Density-matrix bounds for H₂PNH⁻ as the P–N bond stretches, (6e, 6o)

The model geometry is Cs, with these bond lengths in Å: P–N 1.66; N–H1 1.02; P–H2, P–H3 1.48. Angles: H2–P–N 107°, H1–N–P 103°. Dihedral: H2–P–N–H1 134°. From there P–N is set to r = 1.4, 1.66, 2, 2.4, 2.8, 3.3 and 4.1 Å, the pieces moving rigidly. At each point H is the Coulomb Hamiltonian of 6 electrons in the 6 natural orbitals of a ¹A′ CASSCF/cc-pVDZ solution, with 10 inner orbitals (8 a′, 2 a″) kept full. This finite model is defined by its integrals in double precision, and its lower bounds say nothing about the continuum.

Orbitals at 1.66 Å (Cs labels; main atomic weights):
1 (a′): σ(P–N); P 3p 37%, N 2p 37%
2 (a′): σ(P–N, P–H); P 3p 40%, H2/H3 1s 38%
3 (a″): σ(P–H); H2/H3 1s 64%, P 3p 31%
4 (a′): σ*(P–N, P–H); H2/H3 1s 40%, P 3p 25%, P 3s 21%
5 (a″): σ*(P–H); P 3p 47%, H2/H3 1s 35%, non-valence 11%
6 (a′): σ*(P–N); P 3p 51%, N 2p 24%

E(r) is H's lowest singlet eigenvalue, in millihartree (mEh) from −396.856 hartree. The correlation energy will mean its depth below the restricted Hartree–Fock solution of H that is reached from Φ, the closed-shell determinant of these orbitals with most weight in that state. How do the lower bounds hold up along this path, and do MP2 or coupled cluster fall below them?

Energy bounds are rounded outwards (lower ones down, upper ones up), and MP2, CCSD and CCSD(T) energies towards E. The bounds' gaps, and the percentages that follow, come from the printed numbers.

⟨H⟩ is linear in the one- and two-electron density matrices (the moments), so its minimum under conditions that every state obeys is a lower bound, here certified in interval arithmetic. The minimizing moments are called the optimum. With annihilators a, occupations n = a†a and their total N, ⟨B†B⟩ ≥ 0 for any linear combination B of monomials aa (D), a†a† (Q) or a†a (G). For aaa (T1) or a†aa (T2), the three-electron terms cancel in ⟨B†B + BB†⟩ ≥ 0. The moments are spin-invariant, and obey the sum rules ⟨X(N − 6)⟩ = ⟨XS_z⟩ = 0 for X = 1 or a†a.

Full CI gives the trial state Ψ (¹A′), which is numerically exact, so the gaps below are the lower bounds' own slack.
r | natural occupations | weight of Φ | correlation energy | E ≤
1.4 Å | 1.99 1.98 1.98 0.02 0.02 0.01 | 0.98 | 38.5 | 26.306
1.66 Å | 1.98 1.98 1.98 0.03 0.02 0.02 | 0.97 | 45.2 | −45.505
2 Å | 1.98 1.97 1.94 0.06 0.02 0.02 | 0.95 | 56.9 | −19.237
2.4 Å | 1.98 1.97 1.87 0.13 0.03 0.03 | 0.91 | 68.0 | 21.096
2.8 Å | 1.98 1.97 1.81 0.19 0.03 0.03 | 0.88 | 71.8 | 50.848
3.3 Å | 1.98 1.97 1.72 0.28 0.03 0.03 | 0.83 | 77.2 | 76.711
4.1 Å | 1.97 1.97 1.29 0.71 0.03 0.03 | 0.62 | 111 | 95.844

Lower bounds, with each gap as a share of the correlation energy:
r | DQ | DQG | DQG+T1 | DQG+T1+T2
1.4 Å | 0.4 (67%) | 25.367 (2.4%) | 26.198 (0.28%) | 26.303 (0.0078%)
1.66 Å | −79.6 (75%) | −47.047 (3.4%) | −45.678 (0.38%) | −45.511 (0.013%)
2 Å | −68.5 (87%) | −21.93 (4.7%) | −19.492 (0.45%) | −19.250 (0.023%)
2.4 Å | −32.7 (79%) | 17.92 (4.7%) | 20.792 (0.45%) | 21.076 (0.029%)
2.8 Å | −7.8 (82%) | 47.48 (4.7%) | 50.513 (0.47%) | 50.823 (0.035%)
3.3 Å | 12.9 (83%) | 73.22 (4.5%) | 76.368 (0.44%) | 76.682 (0.038%)
4.1 Å | 28.2 (61%) | 92.98 (2.6%) | 95.541 (0.27%) | 95.830 (0.013%)
mean seconds | 0.04 | 0.08 | 0.1 | 0.6

Next is the DQG optimum, uncertified. An eigenvalue is the least value of a condition's mean square over B with coefficients of norm 1 (– if above −10⁻⁵).
r | DQG gap | largest difference from Ψ's occupations | T1 eigenvalue | T2 eigenvalue | gap closed by T1
1.4 Å | 0.939 | 0.0016 | −0.0013 | −0.0022 | 88%
1.66 Å | 1.542 | 0.0024 | −0.0024 | −0.0036 | 89%
2 Å | 2.693 | 0.0034 | −0.0041 | −0.0061 | 91%
2.4 Å | 3.176 | 0.0036 | −0.0051 | −0.0076 | 90%
2.8 Å | 3.368 | 0.0037 | −0.0059 | −0.0086 | 90%
3.3 Å | 3.491 | 0.0036 | −0.0063 | −0.0093 | 90%
4.1 Å | 2.864 | 0.022 | −0.0057 | −0.010 | 89%

At 1.66 Å, Ψ has the leading weights |222000⟩ 0.969, |211110⟩ 0.0063, |220020⟩ 0.0041 (digits are occupations of that point's natural orbitals, in order). The DQG optimum violates T2, for example on orbitals 1 [σ(P–N)], 4 [σ*(P–N, P–H)] and 6 [σ*(P–N)]. Take B₁ = a†₆↓a₄↑a₁↓ and B₂ = a†₆↓a₆↑a₁↓ (braces are anticommutators).
rounded mean of | Ψ | DQG
{B₁†, B₁} = n₁↓n₄↑(1−n₆↓) + (1−n₁↓)(1−n₄↑)n₆↓ = n₆↓ + n₁↓n₄↑ − n₁↓n₆↓ − n₄↑n₆↓ | 0.0115 | 0.0084
{B₂†, B₂} = n₁↓n₆↑(1−n₆↓) + (1−n₁↓)(1−n₆↑)n₆↓ | 0.0027 | 0.0019
{B₁†, B₂} = [n₁↓(1−n₆↓) − (1−n₁↓)n₆↓]a†₄↑a₆↑ = (n₁↓ − n₆↓)a†₄↑a₆↑ | −0.0047 | −0.0046
In the last column the cross term's size exceeds the Cauchy–Schwarz limit √(0.0084×0.0019) = 0.0040. For B = B₁ + 2B₂, ⟨B†B + BB†⟩ = 0.0084 + 4×0.0019 − 4×0.0046 = −0.0024, against 0.0035 in Ψ. Alone, this 2×2 block gives E ≥ −47.012, closing 2.3% of the gap.

That optimum also violates T1, for example on orbitals 2 [σ(P–N, P–H)], 3 [σ(P–H)], 4 [σ*(P–N, P–H)], 5 [σ*(P–H)] and 6 [σ*(P–N)]. Take B₁ = a₆↑a₅↑a₃↓ and B₂ = a₆↑a₄↑a₂↓.
rounded mean of | Ψ | DQG
{B₁†, B₁} = n₃↓n₅↑n₆↑ + (1−n₃↓)(1−n₅↑)(1−n₆↑) = 1 − n₃↓ − n₅↑ − n₆↑ + n₃↓n₅↑ + n₃↓n₆↑ + n₅↑n₆↑ | 0.0052 | 0.0030
{B₂†, B₂} = n₂↓n₄↑n₆↑ + (1−n₂↓)(1−n₄↑)(1−n₆↑) | 0.0028 | 0.0021
{B₁†, B₂} = [n₆↑ + (1−n₆↑)]a†₃↓a†₅↑a₄↑a₂↓ = a†₃↓a†₅↑a₄↑a₂↓ | −0.0038 | −0.0031
In the last column the cross term's size exceeds the Cauchy–Schwarz limit √(0.0030×0.0021) = 0.0025. For B = B₁ + B₂, ⟨B†B + BB†⟩ = 0.0030 + 0.0021 − 2×0.0031 = −0.0011, against 0.0004 in Ψ. Alone, this 2×2 block gives E ≥ −47.032, closing 1.0% of the gap.

At 3.3 Å, where the DQG gap is largest in mEh, Ψ has the leading weights |222000⟩ 0.834, |220200⟩ 0.137, |112011⟩ 0.0097. The DQG optimum violates T1, for example on orbitals 1, 2 [σ(P–H)] and 6 [σ*(P–H)]. Take B₁ = a₆↑a₂↓a₂↑ and B₂ = a₆↑a₁↓a₁↑.
rounded mean of | Ψ | DQG
{B₁†, B₁} = n₂↑n₂↓n₆↑ + (1−n₂↑)(1−n₂↓)(1−n₆↑) = 1 − n₂↑ − n₂↓ − n₆↑ + n₂↑n₂↓ + n₂↑n₆↑ + n₂↓n₆↑ | 0.0108 | 0.0127
{B₂†, B₂} = n₁↑n₁↓n₆↑ + (1−n₁↑)(1−n₁↓)(1−n₆↑) | 0.0045 | 0.0026
{B₁†, B₂} = [n₆↑ + (1−n₆↑)]a†₂↑a†₂↓a₁↓a₁↑ = a†₂↑a†₂↓a₁↓a₁↑ | 0.0064 | 0.0086
In the last column the cross term's size exceeds the Cauchy–Schwarz limit √(0.0127×0.0026) = 0.0057. For B = B₁ − 2B₂, ⟨B†B + BB†⟩ = 0.0127 + 4×0.0026 − 4×0.0086 = −0.0113, against 0.0032 in Ψ. Alone, this 2×2 block gives E ≥ 73.40, closing 5.2% of the gap.

That optimum also violates T2, for example on orbitals 1 [σ(P–H)], 3 [σ(P–N)], 4 [σ*(P–N)] and 6 [σ*(P–H)]. Take B₁ = a†₃↓a₄↓a₁↑ and B₂ = a†₃↓a₆↓a₃↑.
rounded mean of | Ψ | DQG
{B₁†, B₁} = n₁↑(1−n₃↓)n₄↓ + (1−n₁↑)n₃↓(1−n₄↓) = n₃↓ − n₁↑n₃↓ + n₁↑n₄↓ − n₃↓n₄↓ | 0.1490 | 0.1452
{B₂†, B₂} = n₃↑(1−n₃↓)n₆↓ + (1−n₃↑)n₃↓(1−n₆↓) | 0.0016 | −0.0005
{B₁†, B₂} = [(1−n₃↓) + n₃↓]a†₁↑a†₄↓a₆↓a₃↑ = a†₁↑a†₄↓a₆↓a₃↑ | −0.0097 | −0.0181
The last column's −0.0005 for B₂ is already impossible, and the cross term makes it worse. For B = B₁ + 5B₂, ⟨B†B + BB†⟩ = 0.1452 − 25×0.0005 − 10×0.0181 = −0.0483, against 0.0920 in Ψ. Alone, this 2×2 block gives E ≥ 73.40, closing 5.2% of the gap.

At 4.1 Å, Ψ has the leading weights |222000⟩ 0.624, |220200⟩ 0.345, |112011⟩ 0.0076. The DQG optimum violates T2, for example on orbitals 1 [σ(P–H)], 3 [σ(P–N)], 4 [σ*(P–N)] and 6 [σ*(P–H)]. Take B₁ = a†₁↓a₃↓a₃↑ and B₂ = a†₆↑a₄↑a₃↑.
rounded mean of | Ψ | DQG
{B₁†, B₁} = (1−n₁↓)n₃↑n₃↓ + n₁↓(1−n₃↑)(1−n₃↓) = n₁↓ − n₁↓n₃↑ − n₁↓n₃↓ + n₃↑n₃↓ | 0.3584 | 0.3475
{B₂†, B₂} = n₃↑n₄↑(1−n₆↑) + (1−n₃↑)(1−n₄↑)n₆↑ | 0.0016 | −0.0006
{B₁†, B₂} = [n₃↑ + (1−n₃↑)]a†₃↓a†₆↑a₄↑a₁↓ = a†₃↓a†₆↑a₄↑a₁↓ | −0.0155 | −0.0288
The last column's −0.0006 for B₂ is already impossible, and the cross term makes it worse. For B = B₁ + 8B₂, ⟨B†B + BB†⟩ = 0.3475 − 64×0.0006 − 16×0.0288 = −0.1517, against 0.2128 in Ψ. Alone, this 2×2 block, the better of two tried, gives E ≥ 93.24, closing 9.1% of the gap.

MP2, CCSD (iterated from the CISD amplitudes) and CCSD(T) are floating-point values for the same H, on the restricted Hartree–Fock solution that Φ relaxes to. A value below a lower bound is marked with the first rung that shows it. Unmarked values lie above E.
r | HOMO–LUMO gap (hartree) | MP2 | CCSD | CCSD(T)
1.4 Å | 0.98 | 38.9 | 26.339 | 26.315
1.66 Å | 0.97 | −29.9 | −45.461 | −45.492
2 Å | 0.68 | 2.7 | −19.172 | −19.214
2.4 Å | 0.47 | 49.3 | 21.219 | 21.128
2.8 Å | 0.38 | 81.2 | 51.07 | 50.862
3.3 Å | 0.29 | 110.2 | 77.14 | 76.50 < DQG+T1+T2
4.1 Å | 0.17 | 150.9 | 96.33 | 89.4 < DQG
CCSD(T) is below this H's exact energy at 3.3 Å and 4.1 Å, at 4.1 Å by at least 95.830 − 89.4 = 6.43 mEh (5.8% of the correlation energy).

One point's lower bound and another's upper bound enclose E(4.1 Å) − E(1.66 Å), which the trial energies put at 141.349.
conditions | at least | at most | width over that
DQG | 92.98 − (−45.505) = 138.485 | 95.844 − (−47.047) = 142.891 | 3.1%
DQG+T1 | 95.541 − (−45.505) = 141.046 | 95.844 − (−45.678) = 141.522 | 0.34%
DQG+T1+T2 | 95.830 − (−45.505) = 141.335 | 95.844 − (−45.511) = 141.355 | 0.014%
DQG proves that 1.66 Å is the lowest of these points in this orbital space, whereas DQ cannot rule out 2 Å.